Two protons and five neutrons in the 0g9/2 shell with a delta force: bounds on the lowest I = 3/2, T = 3/2 level

Two protons and five neutrons occupy one j = 9/2 orbit, a finite basis of 20 states, as in the simplest model of ⁸⁷Mo on a ⁸⁰Zr core. In MeV,
H = −2 n₀ − 0.52 n₁ − 0.48 n₂ − 0.22 n₃ − 0.25 n₄ − 0.18 n₅ − 0.15 n₆ − 0.2 n₇ − 0.08 n₈ − 0.36 n₉,
where n_J counts the pairs of angular momentum J = 0, …, 9 (isospin 1 for even J, 0 for odd). The pair energies are those of an attractive contact force whose spin-triplet strength is 0.5 times its singlet strength, scaled and rounded. Bound E, the lowest of the 24 levels with total spin I = 3/2 and isospin T = 3/2.

Bounds are rounded outwards (lower ones down, upper ones up), and the certificate's collected terms down. Gaps and percentages come from the printed numbers.

⟨H⟩ depends only on the mean n_J ≥ 0, so minimizing it under any conditions that every state obeys bounds E from below. There are 7·6/2 = 21 pairs, so E ≥ 21·(−2) = −42. Written as a sum over pairs, T² fixes Y = n₀ + n₂ + n₄ + n₆ + n₈ at T(T + 1)/2 + 3·7·5/8 = 15. Likewise I² fixes X = 2 n₁ + 6 n₂ + 12 n₃ + 20 n₄ + 30 n₅ + 42 n₆ + 56 n₇ + 72 n₈ + 90 n₉ at I(I + 1) + 7·5·j(j + 1) = 15/4 + 3465/4 = 870. These sum rules give −23.36, at n₀ = 125/12, n₈ = 55/12 and n₉ = 6.

The square of the rank-k multipole operator (k = 2, …, 9) can't be negative. Recoupled into pairs, it is G_k = 7 + 2 Σ R_k(J) n_J ≥ 0, with R_k(J) = −10(−1)^J{9/2 9/2 J; 9/2 9/2 k} (a 6j symbol). The isovector one (k ≥ 1) is G′_k = 21 + 2 (Σ_(J even) − 3 Σ_(J odd)) R_k(J) n_J ≥ 0. The SO(5) quasi-spin Casimir gives n₀ = [(7 − v)(19 − v)/4 + t(t + 1) − 15/4]/10 at seniority v and reduced isospin t. State counting allows (v, t) = (3, 3/2), (3, 1/2), (5, 3/2), (5, 1/2) and (7, 3/2), with n₀ = 8/5, 13/10, 7/10, 2/5 and 0, so n₀ ≤ 8/5.

Of these 18 inequalities the minimum violates nine. Each step imposes the violated one that raises the bound most. Only the closest runners-up are named, and bounds come from the unrounded minima.
1. Imposing n₀ ≤ 8/5 gives E ≥ −10.28, at n₀ = 8/5, n₂ = 529/55, n₈ = 208/55 and n₉ = 6. In its place, G₅ (which was −16) would give −14.75, G₉ (which was −14) would give −15.95 and G₇ (which was −14) would give −16.58.
2. G₉ = 7 − (92378 n₀ − 75582 n₁ + 50388 n₂ − 27132 n₃ + 11628 n₄ − 3876 n₅ + 969 n₆ − 171 n₇ + 19 n₈ − n₉)/46189 is −6.69 there. Imposing G₉ ≥ 0 gives E ≥ −9.48, at n₀ = 8/5, n₁ ≈ 2.166, n₂ ≈ 6.730, n₈ ≈ 6.670 and n₉ ≈ 3.834. In its place, G′₁ (which was −25) would give −9.62, G₃ (which was −3.1) would give −10.00 and G′₃ (which was −3.2) would give −10.08.
3. G₃ = 7 − (6006 n₀ + 4550 n₁ + 2093 n₂ − 555 n₃ − 2429 n₄ − 2709 n₅ − 1120 n₆ + 1568 n₇ + 2940 n₈ − 1764 n₉)/3003 is −8.45 there. Imposing G₃ ≥ 0 gives E ≥ −9.19, at n₀ = 8/5, n₁ ≈ 1.36, n₂ ≈ 5.42, n₆ ≈ 5.27, n₈ ≈ 2.72 and n₉ ≈ 4.64. In its place, G′₉ (which was −0.18) would give −9.47.
4. G′₁ = 21 − (198 n₀ − 570 n₁ + 174 n₂ − 450 n₃ + 118 n₄ − 234 n₅ + 30 n₆ + 78 n₇ − 90 n₈ + 486 n₉)/99 is −5.8 there. Imposing G′₁ ≥ 0 gives E ≥ −8.94, at n₀ = 8/5, n₁ ≈ 1.766, n₂ ≈ 4.492, n₆ ≈ 6.096, n₈ ≈ 2.812 and n₉ ≈ 4.234.
5. G′₂ = 21 + (66 n₀ − 174 n₁ + 43 n₂ − 69 n₃ + n₄ + 57 n₅ − 32 n₆ + 96 n₇ − 12 n₈ − 108 n₉)/33 is −0.049 there. Imposing G′₂ ≥ 0 gives E ≥ −8.94, at n₀ = 8/5, n₁ ≈ 1.77, n₂ ≈ 4.48, n₄ ≈ 0.0592, n₆ ≈ 6.02, n₈ ≈ 2.84 and n₉ ≈ 4.23.
Now all 18 hold, and G₉ is no longer tight. For a certificate, subtract the conditions with rounded multipliers, collect terms, and give all 21 pairs the lowest coefficient:
H ≥ H − 1.36 (8/5 − n₀) − 0.0942 G₃ − 0.0434 G′₁ − 0.00254 G′₂ − 0.253 (Y − 15) − 0.00477 (X − 870)
≥ 4.1447 − 0.6229 n₀ − 0.6233 n₁ − 0.6230 n₂ − 0.4867 n₃ − 0.6230 n₄ − 0.5151 n₅ − 0.6229 n₆ − 0.3912 n₇ − 0.6228 n₈ − 0.6233 n₉
≥ 4.1447 − 21·0.6233 ≥ −8.95. The unrounded certificate, which isn't printed, proves the stronger −8.94.
Leaving out one group at a time, the linear program falls to −10.65 without seniority, to −9.62 without the odd-rank G_k and to −9.19 without the G′_k, and can spare the even-rank G_k.

Trial states in this sector bound E from above. One of greatest G₂, with n_J ≈ 0.55, 0.64, 3.86, 0.93, 3.05, 0.77, 3.02, 0.91, 4.52, 2.74, gives E ≤ −6.38. The best I = 3/2, T = 3/2 vector in 697 determinants (0.1 s), with n_J ≈ 1.58, 0.47, 1.64, 0.55, 2.49, 1.07, 6.42, 1.70, 2.87, 2.21, gives E ≤ −7.45. The best vector's excess of 1.50 MeV over −8.95 comes from the certificate's terms (multiplier times value in the unrounded state), led by 0.0942·5.07 for G₃ (32%), 0.2321·1.70 for n₇ (26%), 0.0434·8.15 for G′₁ (24%), 0.1082·1.07 for n₅ (8%) and 0.1366·0.547 for n₃ (5%).

For O of the form a†a†a† (T1) or a†a†a (T2), the three-body terms of O†O + OO† ≥ 0 cancel, which leaves 49 matrix conditions on the n_J, of size ≤ 10. Step 5 violates 18, above all T2 at rank 15/2 and isospin 1/2. That one implies 16 n₀ − 26 n₁ − 49 n₂ + 15 n₃ + 77 n₄ + 44 n₅ − 8 n₆ + 22 n₇ − 5 n₈ + 32 n₉ ≥ 0, where step 5 has −162, and this cut alone gives −8.94. With all 49, a minimum (uncertified) has n_J ≈ 1.60, 1.14, 3.49, 0.68, 2.83, 0.45, 2.34, 0.20, 4.74, 3.53.
conditions | E ≥ | gap | time
sum rules | −23.36 | 636% | <1 ms
linear program | −8.94 | 60% | 3 ms
+ T1 | −8.94 | 60% | 30 ms
+ T2 | −8.45 | 40% | 80 ms
Gaps to the upper bound are shares of the 2.50 MeV of binding below −4.95, the mean energy of all T = 3/2 states. So −8.45 ≤ E ≤ −7.45 MeV, with the lower bound from the T2 row, whose own certificate isn't printed.

Nearby spins have these numbers of levels, two lower bounds and upper bound.
I | levels | linear program | + T1, T2 | E ≤
1/2 | 13 | −8.55 | −8.05 | −7.04
3/2 | 24 | −8.94 | −8.45 | −7.45
5/2 | 35 | −8.92 | −8.43 | −7.65
7/2 | 43 | −8.89 | −8.40 | −7.85
9/2 | 49 | −9.93 | −9.33 | −8.77
11/2 | 52 | −8.79 | −8.30 | −7.52
13/2 | 54 | −8.73 | −8.23 | −7.58
15/2 | 51 | −8.66 | −8.16 | −7.27
The lowest T = 3/2 level lies at or below −8.77. Run on all 21 possible spins, listed or not, the linear program leaves 3/2 ≤ I ≤ 11/2 for it, the least bound among the rest being −8.73 at I = 13/2. Adding T1 and T2 proves that I = 9/2, the least bound among the rest being −8.58 at I = 17/2, where only the linear program was run.